When does a Dirac level dive? Critical couplings of a Coulomb field with a conical cap

In the continuum in three dimensions (ħ = c = 1, unit mass), the radial Dirac equations are G′ + κG/r = (1 + E − V)F and F′ − κF/r = (1 − E + V)G. Here V = −ζf, with f = (2 − r/0.1)/0.1 for r < 0.1 and 1/r beyond. For κ = −1, 1 and −2, bound the ζ at which the lowest level reaches the lower continuum, E = −1. Errors are relative to that ζ.

Bounds are rounded outwards (lower ones down, upper ones up). Errors come from the printed numbers.

At E = −1, eliminating F leaves the form ∫[(G′ + κG/r)²/(ζf) + (2 − ζf)G²] dr, which is positive until the level dives. Completing the square with any y(r) gives ζ ≥ inf L, where L = (2 + y′ − 2κy/r)/((1 + y²)f). Setting the form to zero for a trial G, with averages in G², gives ζ ≤ (1 + √(1 + PK))/P, with P = ⟨f⟩ and K = ⟨(G′/G + κ/r)²/f⟩. From a simple start, and with coefficients from convex optimization, each step adds the term that does best and can be rounded and proved in interval arithmetic, with near ties going to the shorter formula. A few of the others, picked by rank, are compared with it, using unrounded and uncertified optima. The tables give L at a few radii, the lower bound's error, and the time to round and prove it. Errors are measured from the middle of a validated node count's interval.

Take κ = −1.
1. With y = 0.9, L = (2 + 1.8/r)/(1.81f) ≥ 1.1, tightest at r ≈ 0.095.
2. Adding 1/(0.2 + r) removes 84% of the error. That gain would be 99% as large with r/√(0.04 + r²) and 52% with e^(−20r). With y = 2.09 − 0.418/(0.2 + r), y′ + 2y/r = 4.18/r − 2.09(2 + 5r)/(r(1 + 5r)²) and L ≥ 1.365, tightest at r ≈ 0.084 and 0.54.
A node count gives 1.41681 < ζ < 1.41682.
step | L(0.02) | L(0.07) | L(0.15) | L(0.36) | L(1) | error | time
1 | 2.82 | 1.18 | 1.16 | 1.39 | 2.10 | 22% | 8 ms
2 | 1.589 | 1.380 | 1.444 | 1.386 | 1.431 | 3.7% | 40 ms
G = r e^(−7.5r) has P ≈ 6.69390 and K = ⟨7.5²/f⟩ ≈ 11.3517, so ζ ≤ 1.461 (3.1%). G = r² e^(−12r^(1/3)) has P ≈ 5.63557 and K = ⟨(1/r − 4/r^(2/3))²/f⟩ ≈ 8.58625, so ζ ≤ 1.4245 (0.54%).

Take κ = 1.
1. With y = −0.9, L = (2 + 1.8/r)/(1.81f) ≥ 1.1, tightest at r ≈ 0.095.
2. Adding r/(0.000025 + r²) removes 85% of the error. That gain would be 99% as large with 1/r. With y = −0.06 − 0.106r/(0.000025 + r²), y′ − 2y/r = 0.12/r + 4240(1 + 120000r²)/(1 + 40000r²)² and L ≥ 1.515, tightest at r ≈ 0.073 and 0.31.
A node count gives 1.5902 < ζ < 1.5903.
step | L(0.02) | L(0.061) | L(0.13) | L(0.29) | L(0.9) | error | time
1 | 2.82 | 1.25 | 1.14 | 1.31 | 1.99 | 31% | 6 ms
2 | 1.525 | 1.519 | 1.599 | 1.521 | 2.204 | 4.7% | 50 ms
G = r² e^(−11r) has P ≈ 5.39023 and K = ⟨(3/r − 11)²/f⟩ ≈ 12.0590, so ζ ≤ 1.70 (6.9%). G = r^(7/2) e^(−18r^(1/3)) has P ≈ 4.29529 and K = ⟨(4.5/r − 6/r^(2/3))²/f⟩ ≈ 7.83876, so ζ ≤ 1.604 (0.86%).

Take κ = −2.
1. With y = 1, L = (2 + 4/r)/(2f) ≥ 2.09, tightest at r ≈ 0.098.
2. Adding e^(−10r) removes 80% of the error. That gain would be 99% as large with 1/(0.1 + r). With y = 1.2 − 1.2e^(−10r), y′ + 4y/r = 4.8/r + (12 − 4.8/r)e^(−10r) and L ≥ 2.321, tightest at r ≈ 0.092 and 0.30.
A node count gives 2.37899 < ζ < 2.37900.
step | L(0.04) | L(0.087) | L(0.16) | L(0.34) | L(0.8) | error | time
1 | 3.19 | 2.12 | 2.16 | 2.34 | 2.80 | 12% | 7 ms
2 | 2.681 | 2.327 | 2.367 | 2.326 | 2.625 | 2.4% | 70 ms
G = r² e^(−14r) has P ≈ 6.72736 and K = ⟨14²/f⟩ ≈ 35.1806, so ζ ≤ 2.441 (2.6%). G = r^(7/2) e^(−20r^(1/3)) has P ≈ 5.73436 and K = ⟨(1.5/r − 20/(3r^(2/3)))²/f⟩ ≈ 27.9133, so ζ ≤ 2.3876 (0.36%).

The local and trial bounds alone prove that κ = −1 dives before κ = 1, and prove that κ = 1 dives before κ = −2. With ζ = Z/137, they put the critical charge for κ = −1 between 187.0 and 195.2.